Cutting planes from counting electrons and coupling spins: the valence electrons of BeF at 2.75 Å

BeF, with its nuclei 2.75 Å apart along z. We keep 9 electrons in 8 localized ROHF/cc-pVDZ orbitals of the doublet, and freeze the other 4. Filled in the mean field: 1 = s(F), 2 = σ(Be–F), 3 = px(F), 4 = py(F). Half filled: 5 = s(Be). Empty: 6 = px(Be), 7 = py(Be), 8 = sp(Be).

H = Σ h_pq E_pq + ½ Σ (pq|rs)(E_pq E_rs − δ_qr E_ps), where E_pq = a_p†a_q + b_p†b_q, and a and b annihilate up and down electrons. Our bounds are for this finite model, defined by these rounded integrals, with h_pq = h_qp, (pq|rs) = (qp|rs) = (rs|pq) and all others zero. Repulsion integrals under 8 were replaced by their mean field. All energies are in millihartree.
h11 = −6737, h22 = −5278, h33 = −5864, h44 = −5864, h55 = −2019, h66 = −1796, h77 = −1796, h88 = −2626, h12 = −246, h15 = −120, h18 = 55, h25 = 868, h28 = 1078, h36 = 287, h47 = 287, h58 = −587
(11|11) = 916, (11|22) = 711, (11|33) = 847, (11|44) = 847, (11|55) = 199, (11|66) = 177, (11|77) = 177, (11|88) = 305, (22|22) = 687, (22|33) = 682, (22|44) = 682, (22|55) = 228, (22|66) = 218, (22|77) = 218, (22|88) = 344, (33|33) = 869, (33|44) = 783, (33|55) = 199, (33|66) = 183, (33|77) = 182, (33|88) = 305, (44|44) = 869, (44|55) = 199, (44|66) = 182, (44|77) = 183, (44|88) = 305, (55|55) = 385, (55|66) = 343, (55|77) = 343, (55|88) = 315, (66|66) = 365, (66|77) = 327, (66|88) = 317, (77|77) = 365, (77|88) = 317, (88|88) = 371
(12|12) = 117, (13|13) = 166, (14|14) = 166, (15|15) = 12, (18|18) = 22, (23|23) = 40, (24|24) = 40, (25|25) = 44, (26|26) = 8, (27|27) = 8, (28|28) = 86, (34|34) = 43, (56|56) = 64, (57|57) = 64, (58|58) = 50, (67|67) = 19, (68|68) = 23, (78|78) = 23
(11|12) = −38, (11|15) = 41, (11|18) = 15, (11|25) = −148, (11|28) = −186, (11|36) = −49, (11|47) = −49, (11|58) = 85, (22|12) = 56, (22|18) = −24, (22|25) = −121, (22|28) = −143, (22|36) = −33, (22|47) = −33, (22|58) = 82, (33|12) = 18, (33|15) = 22, (33|18) = −9, (33|25) = −135, (33|28) = −168, (33|36) = −50, (33|47) = −43, (33|58) = 81, (44|12) = 18, (44|15) = 22, (44|18) = −9, (44|25) = −135, (44|28) = −168, (44|36) = −43, (44|47) = −50, (44|58) = 81, (55|12) = 9, (55|15) = −10, (55|18) = −8, (55|25) = 33, (55|28) = 20, (55|58) = −41, (66|12) = 11, (66|15) = −11, (66|18) = −10, (66|25) = 38, (66|28) = 42, (66|36) = 8, (77|12) = 11, (77|15) = −11, (77|18) = −10, (77|25) = 38, (77|28) = 42, (77|47) = 8, (88|12) = 24, (88|15) = −9, (88|18) = −16, (88|28) = 19, (88|58) = 25
(12|15) = −36, (12|18) = −50, (12|28) = −8, (13|16) = −13, (13|23) = 24, (13|38) = −8, (14|17) = −13, (14|24) = 24, (14|48) = −8, (15|18) = 15, (23|35) = −10, (23|38) = −15, (24|45) = −10, (24|48) = −15, (25|28) = 55, (25|36) = 11, (25|47) = 11, (25|58) = −21, (26|56) = 20, (26|68) = 10, (27|57) = 20, (27|78) = 10, (28|36) = 15, (28|47) = 15, (28|58) = −9, (56|68) = 14, (57|78) = 14

How far can a lower bound on the energy E of the lowest doublet be raised by linear inequalities that can be derived by hand, with no new matrix conditions? The variational 2-RDM (two-electron reduced density matrix) lower bound, or bootstrap, is a semidefinite program. Its unknowns are the one- and two-body moments (expectation values), and it minimizes ⟨H⟩ under conditions that the true state meets. The moments that it finds, the minimizer, need not be those of any state. They can be taken real, and averaged over spin rotations and the changes of orbitals' signs that leave H unchanged. For an open shell, averaging over rotations makes the program smaller but the bound weaker. We start with the sum rules ⟨N⟩ = 9, ⟨E_pq N⟩ = 9⟨E_pq⟩ and ⟨S²⟩ = ¾, and with ⟨O†O⟩ ≥ 0 for every O that removes two electrons (the P condition), adds two (Q) or moves one (G). At each step we try several further conditions, and keep the cheapest that gains at least three quarters as much as the best.

For orbital 1, say, α1 = a1†a1, β1 = b1†b1, α1′ = 1 − α1, n1 = E11, m1 = 2 − n1, q1 = n1 − 1, S1 is its spin, and s1 and d1 project on single and double occupation. A configuration lists the number of electrons in each orbital. The upper bound comes from a truncated configuration-interaction (CI) trial state, here multireference CISD (up to two electrons moved from 22221000, 21222000 or 21221001), at −27553.246. Its main configurations, with their weights rounded down, are 22221000 55.4%, 21222000 22.6%, 21221001 11.4%, 21220200 1.9%, 21220020 1.9%, 20221002 1.6%. We build several such states with the help of full CI, which is affordable here, and pick one with a small error. Full CI also guides the search, by showing how much is left to gain. Numbers are computed in floating point unless they are called proved. Proved bounds are rounded outwards. Unproved energies and gains can be off by 1 in their last digit, as we round them so that they add up. Working uses the printed numbers, an expectation value given without working uses the unrounded moments, and a 0 may be a small number rounded.

Step 1. P, Q and G give −27558.372, which leaves a gap of 5.126. We show a few of the moments, rounded, in units of 10⁻⁴. We mostly pick ones that differ a lot from the trial state's, or that a test below depends on.
moment | meaning | trial state | minimizer
d6 | px(Be) doubly occupied | 230 | 252
m3 | holes in px(F) | 53 | 540
m4 | holes in py(F) | 53 | 540
q5 | excess electrons in s(Be) | 2100 | 2180
s5 | s(Be) singly occupied | 6978 | 7343
S3·S6 | spin correlation of px(F) and px(Be) | −38 | −82
E52 | an electron from σ(Be–F) to s(Be) | 3906 | 3234
Against the trial state, the minimizer changes the terms of H that move no electrons by +13.42. Among the others, it saves most on moving an electron from σ(Be–F) to s(Be) (−11.49), then an electron from σ(Be–F) to sp(Be) (−10.61).

To find the numbered tests, we scan thousands of simple inequalities at the minimizer, and pick a few that it breaks, favouring short ones with a large estimated gain. For contrast, we sometimes add one that it meets.

(1) W = S3·S6 − S6·S8 vanishes unless px(Be) has an unpaired electron. If only orbital 3 has one too, W ≥ −¾, and if only 8 has, W ≥ −¼. If both have, W is 0 in the quartet and ±½√3 in the doublets. So, rounding down, W ≥ −⅞ s6.
⟨⅞ s6 + S3·S6 − S6·S8⟩ = ⅞(41) + (−82) − 33 ≈ −79, which is impossible. The trial state gives 8.5.

(2) X = α5 + β5 + α6 + β7 − 1 takes integer values, so X(X − 1) ≥ 0.
⟨½X(X − 1)⟩ = ⟨1 − α5 − β5 − α6 − β7 + α5β5 + α5α6 + β5α6 + α5β7 + β5β7 + α6β7⟩ = 10000 − 6090 − 6090 − 273 − 273 + 2418 + 53 + 43 + 43 + 53 + 0 = −116, which is impossible. The trial state gives 50. Mixing in 116/166 ≈ 70% of the trial state would repair it, so alone it can close at most that much of the gap.

(3) The spin of px(F) can couple to px(Be) only while that holds one electron, and S3·S6 is −¾ in a singlet and ¼ in a triplet. So S3·S6 ≥ −¾ s6.
⟨¾ s6 + S3·S6⟩ = ¾(41) + (−82) ≈ −51, which is impossible. The trial state gives 1.6.

A triangle inequality says that the probabilities of an occupation pattern on three spin orbitals and of its opposite have a nonnegative sum.
A condition's cost is its number of Lagrange multipliers: one for an equation or inequality, and r(r + 1)/2 for each spin block with r rows, which makes 6304 for P, Q and G. Its gain is the rise in the bound when we add it and solve again.
condition | cost | gain
(1) alone | 1 | 0.155
(2) alone | 1 | 0.287
(3) alone | 1 | 0.079
(3) for every choice of orbitals | 56 | 0.223
(2) for every choice of orbitals | 168 | 0.287
(1) for every choice of orbitals | 336 | 0.293
all triangle inequalities | 1120 | 0.364
We keep (2) alone, and the gap falls to 4.839.

Step 2.
moment | meaning | trial state | minimizer
m2 | holes in σ(Be–F) | 4632 | 3899
m3 | holes in px(F) | 53 | 479
S3·S5 | spin correlation of px(F) and s(Be) | −4 | 84
S6·S8 | spin correlation of px(Be) and sp(Be) | 0 | 44
E52 | an electron from σ(Be–F) to s(Be) | 3906 | 3414

(4) X = α5 + β6 + β7 + α8 − α2′ takes integer values, so X(X − 1) ≥ 0.
⟨½X(X − 1)⟩ = ⟨α2′ − α2′α5 − α2′β6 − α2′β7 − α2′α8 + α5β6 + α5β7 + α5α8 + β6β7 + β6α8 + β7α8⟩ = 1949 − 1502 − 122 − 122 − 588 + 38 + 38 + 82 + 1 + 56 + 56 = −114, which is impossible. The trial state gives 28.3. So alone it can close at most 114/142.3 ≈ 80% of the gap.

(5) Let T = S3 + S6, the spin of px(F) and px(Be), and R = S − T. They must couple to spin ½, so T·S = ½(S² + T² − R²) is 0 if T² = 0, and otherwise has these ranges: T² = ¾, −¼ to ¾; T² = 2, −½ to 1. So T² − T·S ≥ 0.
⟨T·R⟩ = ⟨S1·S3 + S2·S3 + S3·S4 + S3·S5 + S3·S7 + S3·S8 + S1·S6 + S2·S6 + S4·S6 + S5·S6 + S6·S7 + S6·S8⟩ = 0 + 12 + 1 + 84 + 32 + 8 + 1 + 4 + 32 + 13 + 0 + 44 = 231
With T·S = T² + T·R, ⟨T² − T·S⟩ = ⟨−T·R⟩ = −231, which is impossible. The trial state gives 1.6.

(6) Let F be the part of H on s(Be) and py(Be), with the mean field of electrons outside (2 in orbital 1, 2 in orbital 2, 2 in orbital 3, 2 in orbital 4), which makes h55 = −425, h77 = −284 and h57 = 0.
Diagonalizing it for each number of electrons and spin that can occur there, and rounding down to eighths, shows that F is at least: (0, 0) 0, (1, ½) −425, (2, 0) −479.875, (2, 1) −430, (3, ½) −127, (4, 0) 576.
With X = n5 + n7 − 1 and T = S5 + S7, it follows that F ≥ L = −432 − 240 X + 192 X² + 9 T². This is a subsystem constraint.
As plain numbers, the minimizer has ⟨F⟩ = −429.88, ⟨X⟩ = 0.2687, ⟨X²⟩ = 0.3202 and ⟨T²⟩ = 0.5382, so ⟨F − L⟩ = −429.88 + 432 + 240(0.2687) − 192(0.3202) − 9(0.5382) ≈ 0.29, so it holds. The trial state gives 0.9.

(7) W = S3·S6 − 2 S6·S8 vanishes unless px(Be) has an unpaired electron. If only orbital 3 has one too, W ≥ −¾, and if only 8 has, W ≥ −½. If both have, W is −¼ in the quartet and ¼ ± ½√7 in the doublets. So, rounding down, W ≥ −(9/8) s6.
⟨(9/8) s6 + S3·S6 − 2 S6·S8⟩ = (9/8)(42) + (−72) − 2(44) ≈ −113, which is impossible. The trial state gives 22.1. So alone it can close at most 113/135.1 ≈ 84% of the gap.

condition | cost | gain
(4) alone | 1 | 0.401
(5) alone | 1 | 0.303
(7) alone | 1 | 0.171
(4), (5) and (7) | 3 | 0.554
(5) for every choice of orbitals | 28 | 0.611
(7) for every choice of orbitals | 336 | 0.303
(1) for every choice of orbitals | 336 | 0.234
all triangle inequalities | 1120 | 0.223
We keep (4), (5) and (7), and the gap falls to 4.285.

Step 3.
moment | meaning | trial state | minimizer
d7 | py(Be) doubly occupied | 230 | 252
m4 | holes in py(F) | 53 | 426
S4·S5 | spin correlation of py(F) and s(Be) | −4 | 63
S4·S7 | spin correlation of py(F) and py(Be) | −38 | −80
E82 | an electron from σ(Be–F) to sp(Be) | 299 | 146

(8) W = S4·S7 − S7·S8 vanishes unless py(Be) has an unpaired electron. If only orbital 4 has one too, W ≥ −¾, and if only 8 has, W ≥ −¼. If both have, W is 0 in the quartet and ±½√3 in the doublets. So, rounding down, W ≥ −⅞ s7.
⟨⅞ s7 + S4·S7 − S7·S8⟩ = ⅞(48) + (−80) − 38 = −76, which is impossible. The trial state gives 8.5.

(9) The spin of py(Be) can't pair fully with s(F) and py(F) at once. They have spin j ≤ 1, and its product with a spin ½ is at least −(j + 1)/2. So S7·(S1 + S4) ≥ −s7.
⟨s7 + S1·S7 + S4·S7⟩ = 48 + 1 + (−80) = −31, which is impossible. The trial state gives 14.9. So alone it can close at most 31/45.9 ≈ 68% of the gap.

(10) Let T = S4 + S7, the spin of py(F) and py(Be), and R = S − T. They must couple to spin ½, so T·S = ½(S² + T² − R²) is 0 if T² = 0, and otherwise has these ranges: T² = ¾, −¼ to ¾; T² = 2, −½ to 1. So T² − T·S ≥ 0.
⟨T·R⟩ = ⟨S1·S4 + S2·S4 + S3·S4 + S4·S5 + S4·S6 + S4·S8 + S1·S7 + S2·S7 + S3·S7 + S5·S7 + S6·S7 + S7·S8⟩ = 0 + 9 + 1 + 63 + 11 + 0 + 1 + 4 + 16 + 15 + 0 + 38 = 158
With T·S = T² + T·R, ⟨T² − T·S⟩ = ⟨−T·R⟩ = −158, which is impossible. The trial state gives 1.6.

condition | cost | gain
(8) alone | 1 | 0.117
(9) alone | 1 | 0.029
(10) alone | 1 | 0.153
(8), (9) and (10) | 3 | 0.252
(10) for every choice of orbitals | 28 | 0.154
(9) for every choice of orbitals | 168 | 0.085
(8) for every choice of orbitals | 336 | 0.173
(1) for every choice of orbitals | 336 | 0.173
all triangle inequalities | 1120 | 0.120
We keep (8), (9) and (10), and the gap falls to 4.033.

In one more step we solve with 7 conditions, but the one that we would keep narrows the gap by under 1%. We stop without it.

Erdahl's T1 condition is ⟨O†O + OO†⟩ ≥ 0 for any sum O of products of three annihilators. The three-body terms cancel. T2 is like T1, but for products of a creator followed by two annihilators. T2′ extends T2 by letting each of its two squares add its own single annihilators, on any of the same orbitals, to O.
These three additions cost 7, and close 21% of the gap. Leaving out each addition in turn would lose 0.336, 0.416 and 0.252. For comparison, P, Q and G would leave 4.225 with all of T1 at a cost of 15792, or 0.520 with all of T2′ at a cost of 164856. On top of all of T2′, our inequalities would add next to nothing.

For the member of the multiplet with Sz = S, which S₊ annihilates, instead of the average over rotations, P, Q and G alone would cost 18200 and leave an energy gap of 0.701.

For the conditions that we kept, the Lagrange multipliers write H as a constant plus terms with nonnegative expectation values (a sum-of-squares certificate, too long to print). Rounding them and the trial state, checking in exact arithmetic and rounding the result outwards proves −27557.280 ≤ E ≤ −27553.246.
Evaluating the certificate in the trial state shows where the remaining gap is, rounded so as to add up: 0.567 in P, 0.548 in Q, 2.484 in G, 0.282 in (2), 0.130 in (4), (5) and (7) and 0.022 in (8), (9) and (10). Full CI gives −27553.460, so 0.214 of the gap is the trial state's own error.